Four-photon Rabi model: can a converged truncation be trusted?

A doublet (σz = ±1, σ₊ = σ₋† = |↑⟩⟨↓|) couples to an untruncated oscillator a. In units of a's quantum,
H = a†a + 2.5σz + 0.004(a⁴ + a†⁴)(σ₊ + σ₋).
Among the states that H connects to |1,↓⟩ (one quantum), the lowest level seems to settle when a few are kept. Is that plateau the sector's ground energy?

Bounds are rounded outwards (lower ones down, upper ones up).

a⁴σ₊ annihilates |1,↓⟩, and a†⁴σ₊ and a†⁴σ₋ alternately generate |1,↓⟩, |5,↑⟩, |9,↓⟩, |13,↑⟩, |17,↓⟩, …. In this chain d(n) = ⟨n|H|n⟩ and β(n) = ⟨n−1|H|n⟩², counting sites from 0.
|8j+1,↓⟩: d(2j) = (8j+1) − 2.5 = 8j − 1.5, β(2j) = 0.000016(8j+1)(8j)(8j−1)(8j−2).
|8j+5,↑⟩: d(2j+1) = (8j+5) + 2.5 = 8j + 7.5, β(2j+1) = 0.000016(8j+5)(8j+4)(8j+3)(8j+2).
Thus d = −1.5, 7.5, 6.5, 15.5, 14.5, 23.5, 22.5, 31.5, … and β = 0, 0.00192, 0.048384, 0.27456, 0.91392, 2.29824, 4.8576, 9.120384, ….

Cut after sites 1, 2, 3, 4, 6 and 8, the chain gives the upper bounds −1.50021332, −1.50021347, −1.50021347, −1.50021347, −1.50021347 and −1.50021347.

Further along, a flat wave of alternating sign has about this energy:
n | (d(n) + d(n+1))/2 | β(n+1) | β(n+2) | mean d minus both √β
2 | 11 | 0.27456 | 0.91392 | 9.52
4 | 19 | 2.29824 | 4.8576 | 15.3
10 | 43 | 57.21408 | 81.360384 | 26.4
20 | 83 | 777.51744 | 937.584384 | 24.5
40 | 163 | 11432.74176 | 12593.328384 | −56.1
100 | 403 | 424118.74752 | 441188.208384 | −912
200 | 803 | 6669017.01312 | 6802811.568384 | −4388

Far out, d grows as 8j and √β as 0.256j². Put the amplitudes 1, −1, … on the 2 sites from n = 2j, which have one link between them. The energy is (Σd − 2Σ√β)/2:
j | Σd | Σ√β ≥ | energy ≤
5 | 86 | 7.56 | 35.5
25 | 406 | 165.64 | 37.4
50 | 806 | 651.24 | −248.2
100 | 1606 | 2582.44 | −1779.4
500 | 8006 | 64112.04 | −60109.0
Its leading term is (0 − 2·0.256/2)j² ≈ −0.256j², which tends to −∞. So H has no lower bound in this sector, and −1.50021347 is not a ground-state energy.

Longer cuts give −1.50021347 after site 30, −80.99 after site 50 and −758 after site 100.